A two-dimensional donor at the focus of a hard half ellipse

Let r₁ and r₂ be the distances from z = −2 and z = 2 on the axis. An electron is kept to r₁ + r₂ < 6 and z > 0, with ψ = 0 on the boundary and H = −½∇² − 1/r₂, in effective atomic units. Enclose E, the lowest level that is odd in y, in the continuum (y, z) plane.

Bounds are rounded outwards (lower ones down, upper ones up), as are the least and greatest ratios before they are added. Gaps come from the printed numbers.

Removing the wall gives E ≥ −2/9. The disc of radius 1 about the nucleus fits inside, so a local-energy bound in it gives E ≤ 5.243. The disc of radius 3 contains the cavity, so a local-energy bound in it gives E ≥ 0.0798.

With ξ, η = (r₁ ± r₂)/4 and ψ = y f(ξ)g(η), 2r₁r₂(H − ε)ψ/ψ = α(ξ) + β(η), where
  αf = (1 − ξ²)f″ − 3ξf′ − (8εξ² + 4ξ)f,
  βg = (η² − 1)g″ + 3ηg′ + (8εη² − 4η)g.
For positive f and g that vanish at the wall, min α + min β ≥ 0 proves E ≥ ε, and max α + max β ≤ 0 proves E ≤ ε, since (H − ε)ψ/ψ then has one sign (Barta). Put ξ = 1 + ½t in f and η = 1 − t in g, with derivatives in t from now on. When a quotient's numerator and denominator are expanded in t^j(1 − t)^(n − j), it is a weighted mean of the ratios of their coefficients.

At ε = 1.07:
  αf = −(4t + t²)f″ − (6 + 3t)f′ − (12.56 + 10.56t + 2.14t²)f, and a finite α needs f″(1) = −(9/5)f′(1),
  f = (1 − t)(19 − 8t − 2t² + t³) = 19 − 27t + 6t² + 3t³ − t⁴,
  α = (−76.64 + 22.84t + 17.94t² + 1.68t³ − 6.28t⁴ − 2.14t⁵)/(19 − 8t − 2t² + t³),
  with ratios −76.64/19 ≈ −4.034, −360.36/87 ≈ −4.142, −657.1/156 ≈ −4.212, −573.86/137 ≈ −4.189, −240.94/59 ≈ −4.084, −42.6/10 ≈ −4.260.
  βg = −(2t − t²)g″ − (3 − 3t)g′ + (4.56 − 13.12t + 8.56t²)g, and a finite β needs g″(1) = 0,
  g = (1 − t)(13 + 13t − 2t² − 7t³ + 3t⁴) = 13 − 15t² − 5t³ + 10t⁴ − 3t⁵,
  β = (59.28 + 38.72t + 66.6t² − 194.4t³ + 193.4t⁴ − 99.28t⁵ + 25.68t⁶)/(13 + 13t − 2t² − 7t³ + 3t⁴),
  with ratios 59.28/13 ≈ 4.560, 394.4/91 ≈ 4.334, 1149.4/258 ≈ 4.455, 1644.8/375 ≈ 4.386, 1286.2/295 ≈ 4.360, 520/120 ≈ 4.333, 90/20 ≈ 4.500.
Since −4.26 + 4.33 > 0, E ≥ 1.07.

At ε = 1.15:
  αf = −(4t + t²)f″ − (6 + 3t)f′ − (13.2 + 11.2t + 2.3t²)f,
  f = (1 − t)(37 − 13t − 7t² + 3t³) = 37 − 50t + 6t² + 10t³ − 3t⁴,
  α = (−188.4 + 87.2t + 14.9t² − 3.3t³ − 17.5t⁴ − 6.9t⁵)/(37 − 13t − 7t² + 3t³),
  with ratios −188.4/37 ≈ −5.0919, −854.8/172 ≈ −4.9698, −1520.3/311 ≈ −4.8884, −1319.4/274 ≈ −4.8153, −572.6/118 ≈ −4.8525, −114/20 ≈ −5.7000.
  βg = −(2t − t²)g″ − (3 − 3t)g′ + (5.2 − 14.4t + 9.2t²)g,
  g = (1 − t)(6 + 7t − 5t³ + 2t⁴) = 6 + t − 7t² − 5t³ + 7t⁴ − 2t⁵,
  β = (28.2 + 20t + 73.4t² − 169.6t³ + 152.4t⁴ − 74.8t⁵ + 18.4t⁶)/(6 + 7t − 5t³ + 2t⁴),
  with ratios 28.2/6 ≈ 4.7000, 189.2/43 ≈ 4.4000, 596.4/125 ≈ 4.7712, 888/185 ≈ 4.8000, 707/147 ≈ 4.8095, 284/60 ≈ 4.7333, 48/10 ≈ 4.8000.
Since −4.815 + 4.810 < 0, E ≤ 1.15.

Polynomials fitted to flatten α and β do better, and are checked exactly. Numerical solutions guide the fits and each ε. The ranges are taken at ε ≈ E, and gaps are relative to the rise 1.33 above the free level. Degree 2 gave no enclosure.
degree | range of α | range of β | lower | upper | relative gap | seconds
3 | 1.4 | 0.77 | 0.99 | 1.31 | 0.24 | 0.07
4 | 0.080 | 0.53 | 1.066 | 1.163 | 0.073 | 0.09
6 | 4.4e-4 | 0.0047 | 1.10999 | 1.11074 | 5.6e-4 | 0.08
8 | 1.3e-6 | 5.4e-4 | 1.110306 | 1.110385 | 5.9e-5 | 0.1
11 | 5.3e-11 | 4.1e-6 | 1.11034457 | 1.11034518 | 4.6e-7 | 0.1
15 | 2.0e-15 | 5.9e-9 | 1.11034487096 | 1.11034487183 | 6.5e-10 | 0.1
α and β approach the separation constants −4.555 and 4.555 (uncertified).

Scaling the wall and both foci together:
focus's z | lower | upper
1.4 | 2.86622 | 2.86623
1.8 | 1.49401 | 1.49402
2 | 1.11034 | 1.11035
2.8 | 0.35250 | 0.35251